Order of two Bloch levels at k = (1/2, 0, 0) in a monoclinic lattice with space group P2₁/c

A particle in the infinite continuum has H = −∇² + V, with

V = −0.4 C₁ − 0.4 C₂ + 0.5 C₃ − 0.3 C₄
C₁ = cos x
C₂ = sin x sin y
C₃ = cos y cos z
C₄ = cos 2y

The coordinates are the phases bᵢ·r of the cell's reciprocal basis, so ∇² = ∂x² + 0.5∂x∂z + 0.75∂y² + 2∂z², with energies in units of ħ²b₁²/2m. Reciprocal vectors G = (h, j, l) have integer entries, and |G|² = h² + 0.5hl + 0.75j² + 2l².

At Bloch vector k = (1/2, 0, 0), sector A is even under (x, y, z) → (−x, y + π, −z + π) and (x, −y + π, z + π). Sector B is even under (x, −y + π, z + π), and odd under (−x, −y, −z). Bound their lowest levels, E_A and E_B, and Δ = E_B − E_A.

Bounds are rounded outwards (lower ones down, upper ones up). Percentages, and bounds on Δ for this V, come from the printed numbers.

Term by term V ≥ −(0.4×1 + 0.4×1 + 0.5×1 + 0.3×1) = −1.6, and subdividing the cell proves V ≥ v = −1.21.

Sector A has symmetrized waves of kinetic energy 0.25, 1, 2.25, …, of which eleven are needed.

function | kinetic energy t | mean square
f₁ = cos(x/2) | 0.25 | 1/2
f₂ = sin(x/2) sin y | 1 | 1/4
f₃ = cos(3x/2) | 2.25 | 1/2
f₄ = cos(x/2 − z) cos y | 2.75 | 1/4
f₅ = sin(3x/2) sin y | 3 | 1/4
f₆ = cos(x/2) cos 2y | 3.25 | 1/4
f₇ = cos(x/2 + z) cos y | 3.25 | 1/4
f₈ = sin(x/2 − z) sin 2y | 5 | 1/4
f₉ = cos(3x/2) cos 2y | 5.25 | 1/4
f₁₀ = sin(x/2 + z) sin 2y | 5.5 | 1/4
f₁₁ = sin(x/2) sin 3y | 7 | 1/4

C₁f₁ = (1/2) f₁ + (1/2) f₃
C₂f₁ = (1/2) f₂ + (1/2) f₅
C₃f₁ = (1/2) f₄ + (1/2) f₇
C₄f₁ = f₆
Vf₁ = −0.2 f₁ − 0.2 f₂ − 0.2 f₃ + 0.25 f₄ − 0.2 f₅ − 0.3 f₆ + 0.25 f₇
C₁f₂ = −(1/2) f₂ + (1/2) f₅
C₂f₂ = (1/4) f₁ − (1/4) f₃ − (1/4) f₆ + (1/4) f₉
C₃f₂ = (1/4) f₈ + (1/4) f₁₀
C₄f₂ = −(1/2) f₂ + (1/2) f₁₁
Vf₂ = −0.1 f₁ + 0.35 f₂ + 0.1 f₃ − 0.2 f₅ + 0.1 f₆ + 0.125 f₈ − 0.1 f₉ + 0.125 f₁₀ − 0.15 f₁₁

So f₁ has energy θ = 0.25 − 0.2 = 0.05, and squared couplings (after normalization) w₂ = 0.2²/2 = 0.02, w₃ = 0.2² = 0.04, w₄ = 0.25²/2 = 0.03125, w₅ = 0.2²/2 = 0.02, w₆ = 0.3²/2 = 0.045 and w₇ = 0.25²/2 = 0.03125. Orthogonal to f₁ and f₂, H ≥ t + v ≥ 2.25 − 1.21 = 1.04. So E = −0.064 is a lower bound if the Schur complement of H − E on f₁ and f₂ is nonnegative. Each other function lowers that by at most the product of its couplings over t + v − E, which leaves 1/2 × [[a, b], [b, c]], with
a = 0.114 − 0.04/1.104 − 0.03125/1.604 − 0.02/1.854 − 0.07625/2.104 ≥ 0.0112
c = 0.707 − 0.01/1.104 − 0.02/1.854 − 0.005/2.104 − 0.0078125/3.854 − 0.005/4.104 − 0.0078125/4.354 − 0.01125/5.854 ≥ 0.6778
|b| = |−0.1 + 0.02/1.104 − 0.02/1.854 + 0.015/2.104| ≤ 0.0856
As a > 0 and ac ≥ b², E_A ≥ −0.064. From above, f₁ + u f₂ has energy (0.05 − 0.2 u + 0.675 u²)/(1 + 0.5 u²), and u = 0.15 gives E_A ≤ 0.035.

Sector B starts at t = 0.25, 1, 2.25, …, of which eleven are needed.

function | t | mean square
g₁ = sin(x/2) | 0.25 | 1/2
g₂ = cos(x/2) sin y | 1 | 1/4
g₃ = sin(3x/2) | 2.25 | 1/2
g₄ = sin(x/2 − z) cos y | 2.75 | 1/4
g₅ = cos(3x/2) sin y | 3 | 1/4
g₆ = sin(x/2) cos 2y | 3.25 | 1/4
g₇ = sin(x/2 + z) cos y | 3.25 | 1/4
g₈ = cos(x/2 − z) sin 2y | 5 | 1/4
g₉ = sin(3x/2) cos 2y | 5.25 | 1/4
g₁₀ = cos(x/2 + z) sin 2y | 5.5 | 1/4
g₁₁ = cos(x/2) sin 3y | 7 | 1/4

C₁g₁ = −(1/2) g₁ + (1/2) g₃
C₂g₁ = (1/2) g₂ − (1/2) g₅
C₃g₁ = (1/2) g₄ + (1/2) g₇
C₄g₁ = g₆
Vg₁ = 0.2 g₁ − 0.2 g₂ − 0.2 g₃ + 0.25 g₄ + 0.2 g₅ − 0.3 g₆ + 0.25 g₇
C₁g₂ = (1/2) g₂ + (1/2) g₅
C₂g₂ = (1/4) g₁ + (1/4) g₃ − (1/4) g₆ − (1/4) g₉
C₃g₂ = (1/4) g₈ + (1/4) g₁₀
C₄g₂ = −(1/2) g₂ + (1/2) g₁₁
Vg₂ = −0.1 g₁ − 0.05 g₂ − 0.1 g₃ − 0.2 g₅ + 0.1 g₆ + 0.125 g₈ + 0.1 g₉ + 0.125 g₁₀ − 0.15 g₁₁

Here θ = 0.25 + 0.2 = 0.45, and w₂ = 0.2²/2 = 0.02, w₃ = 0.2² = 0.04, w₄ = 0.25²/2 = 0.03125, w₅ = 0.2²/2 = 0.02, w₆ = 0.3²/2 = 0.045 and w₇ = 0.25²/2 = 0.03125. Keeping g₁ and g₂, with E = 0.279 below 2.25 − 1.21:
a = 0.171 − 0.04/0.761 − 0.03125/1.261 − 0.02/1.511 − 0.07625/1.761 ≥ 0.0371
c = 0.3355 − 0.01/0.761 − 0.02/1.511 − 0.005/1.761 − 0.0078125/3.511 − 0.005/3.761 − 0.0078125/4.011 − 0.01125/5.511 ≥ 0.2987
|b| = |−0.1 − 0.02/0.761 + 0.02/1.511 + 0.015/1.761| ≤ 0.1046
As a > 0 and ac ≥ b², E_B ≥ 0.279. From above, g₁ + u g₂ has energy (0.45 − 0.2 u + 0.475 u²)/(1 + 0.5 u²), and u = 0.37 gives E_B ≤ 0.413.

So far 0.244 ≤ Δ ≤ 0.477, which already puts A lower. Now let P project on a sector's n functions of least kinetic energy, listed above or not. Ritz's upper bound ignores the rest. Schur's lower bound keeps the couplings to them, but lowers V to −1.21 among them. Aronszajn's lowers W = V + 1.21 ≥ 0 to WP(PWP)⁻¹PW, and also bounds the second level, which Temple's inequality needs.

sector | n | Ritz (upper) | Schur | Aronszajn | Temple | (upper − best lower)/splitting | time
A | 1 | 0.05 | −0.29 | −0.27 | no bound | 86% | 4 ms
A | 3 | 0.020 | −0.049 | −0.044 | −0.087 | 17% | 3 ms
A | 7 | −0.0263 | −0.0279 | −0.0278 | −0.0315 | 0.40% | 4 ms
A | 16 | −0.02732 | −0.02755 | −0.02755 | −0.02863 | 0.061% | 4 ms
A | 37 | −0.027512 | −0.027524 | −0.027523 | −0.027606 | 0.0029% | 6 ms
A | 84 | −0.02752222 | −0.02752224 | −0.02752224 | −0.02752249 | 5.3×10⁻⁶% | 13 ms
B | 1 | 0.45 | −0.25 | −0.23 | no bound | 182% | 3 ms
B | 3 | 0.385 | 0.318 | 0.322 | 0.187 | 17% | 3 ms
B | 7 | 0.3484 | 0.3461 | 0.3462 | 0.3326 | 0.59% | 3 ms
B | 16 | 0.34674 | 0.34656 | 0.34656 | 0.34453 | 0.048% | 4 ms
B | 37 | 0.3465953 | 0.3465858 | 0.3465858 | 0.3464185 | 0.0025% | 6 ms
B | 84 | 0.34658685 | 0.34658683 | 0.34658683 | 0.34658647 | 5.3×10⁻⁶% | 13 ms

Hence 0.37410905 ≤ Δ ≤ 0.37410909, and A is lower. Among all the levels at this k (uncertified), E_A is band 1 and E_B is band 2.

First-order perturbation theory gives Δ = 0.4. Second order gives 0.05 − 0.02/0.75 − 0.04/2 − 0.03125/2.5 − 0.02/2.75 − 0.07625/3 ≈ −0.0419 for A, which is provably too low, by about 3.8% of |Δ|. For B it gives 0.45 − 0.02/0.75 − 0.04/2 − 0.03125/2.5 − 0.02/2.75 − 0.07625/3 ≈ 0.3581, which is provably too high, by about 3.1% of |Δ|.

By Hellmann–Feynman, ⟨C⟩ is a level's slope in that term's amplitude. The means in the converged states are uncertified, and the last column is proved.

term | mean in f₁ | in state A | in g₁ | in state B | Δ without the term
C₁ | 1/2 | 0.57 | −1/2 | −0.33 | [−0.000001, 0.000001]
C₂ | 0 | 0.09 | 0 | 0.19 | [0.395, 0.396]
C₃ | 0 | −0.10 | 0 | −0.10 | [0.373, 0.374]
C₄ | 0 | 0.10 | 0 | 0.06 | [0.360, 0.361]